A spin glass with local fields on the Shastry–Sutherland lattice, repeating every 24 sites

The infinite Shastry–Sutherland lattice has sites (1,−2), (−2,−1), (2,1), (−1,2), repeated with periods (6,0) and (0,6), with metric R² = x² + y². Spins σ = ±1 have H = −Σ J σσ′ − Σ η σ, with bonds on the pairs at R² = 8 and those at 10. The couplings have periods (18,0) and (0,12). A cell's sites are a (1,−2), b (7,−2), c (13,−2), d (−2,−1), e (4,−1), f (10,−1), g (2,1), h (8,1), i (14,1), j (−1,2), k (5,2), l (11,2), m (1,4), n (7,4), o (13,4), p (−2,5), q (4,5), r (10,5), s (2,7), t (8,7), u (14,7), v (−1,8), w (5,8), x (11,8). Two letters name a bond, which may cross into the next cell. Unless listed, J = 1 and η = 0.

Sample 1: J = −1 on be, pu, sv; η = −1 on n, r, x; η = 1 on o; η = −2 on v; η = 2 on c, p.
Sample 2: J = −1 on fx, gm, jm, jp, nr; η = −1 on h, o; η = 1 on c, m; η = −2 on p; η = 2 on q.
Sample 3: J = −1 on be, di, hl, jm, lo, nr, rt; η = −1 on d, k, r; η = 1 on f, q, t; η = −2 on h, p, v; η = 2 on a.
Sample 4: J = −1 on bh, dv, gj, jp, mp, ou, pu, rx, ux; η = 1 on c, r; η = −2 on k, p, v; η = 2 on e, j.

Bound each sample's ground-state energy per cell, E₀, over all configurations of the infinite lattice.

Per cell, E = −S + 2W, where S is the sum of the strengths |J| and |η|, and W is that sum over the broken (positive) terms. A loop with a negative product of J, or a path [a…b] with a negative product of J and its two end fields, must break one of these terms. If such loops and paths are weighted so that those through each term add to at most its strength, their total weight is at most W. Those tried here repeat no letter, paths have at most 6 terms, and loops must close in the infinite lattice.

Sample 1 has S = 70. Its shortest candidates have 3 terms ([cx], [or], [pv], asv, bew, opu, puv), and the best weights give W ≥ 6. Breaking as, be, cx, op, or, pv in every cell would pay for these, but gives [cup] no break. Allowing up to 4, 5 terms (25, 71 candidates) gives 7, 8.
The certificate puts weight 1 on asv, bew, opu, [cx], [or], [pv], [cuv], [nqmp]. So E₀ ≥ −70 + 2·8 = −54.
Setting σ = +1 on the whole cell breaks be, pu, sv, n, r, v, x (a single letter is a field), so W = 8 and E₀ = −54. The shortest loops and paths proved 75% of W.

Sample 2 has S = 68. Its shortest candidates have 3 terms ([mp], cfx, nrt), and the best weights give W ≥ 3. Breaking cf, mp, nr in every cell would pay for these, but gives bfxt no break. Allowing up to 4, 5, 6 terms (18, 66, 204 candidates) gives 7, 25/3, 9.
The certificate puts weight 1 on cfx; 1/2 on nrt, [mp], gkqm, hlrn, ijpo, [cup], [cuo], [hnq], [hbwq], [msvp], [pvsq], diopmj, egmsqk, gjmqnk, ijpuol, [ortwq]. So E₀ ≥ −68 + 2·9 = −50.
Setting σ = +1 on the whole cell breaks fx, gm, jm, jp, nr, h, o, p, so W = 9 and E₀ = −50. The shortest loops and paths proved 33% of W.

Sample 3 has S = 74. Its shortest candidates have 3 terms ([ad], [av], [fh], [kq], bew, cdi, dij, fhl, gjm, ilo, jmp, lor, rtx), and the best weights give W ≥ 9. Breaking ad, av, be, di, fh, jm, kq, lo, rt in every cell would pay for these, but gives bflh no break. Allowing up to 4 terms (40 candidates) gives 12.
The certificate puts weight 1 on bew, dij, fhl, gjm, lor, rtx, [av], [kq], [asv], [dcf], [hnr], [hbt]. So E₀ ≥ −74 + 2·12 = −50.
Setting σ = −1 on the whole cell breaks be, di, hl, jm, lo, nr, rt, a, f, q, t, so W = 12 and E₀ = −50. The shortest loops and paths proved 75% of W.

Sample 4 has S = 72. Its shortest candidates have 3 terms ([ek], adv, bfh, cux, gjm, puv, rtx), and the best weights give W ≥ 7. Breaking ad, bf, cu, ek, gj, pu, rt in every cell would pay for these, but gives ijpo no break. Allowing up to 4 terms (27 candidates) gives 10.
The certificate puts weight 1 on bfh, cux, gjm, puv, rtx, [ek], advs, ijpo, [eav], [knr]. So E₀ ≥ −72 + 2·10 = −52.
Setting σ = −1 only on p, u, v breaks av, bh, cu, gj, op, pu, rx, sv, k, so W = 10 and E₀ = −52. The shortest loops and paths proved 70% of W.

All this took 0.8 s, with the cell's loops and paths already listed.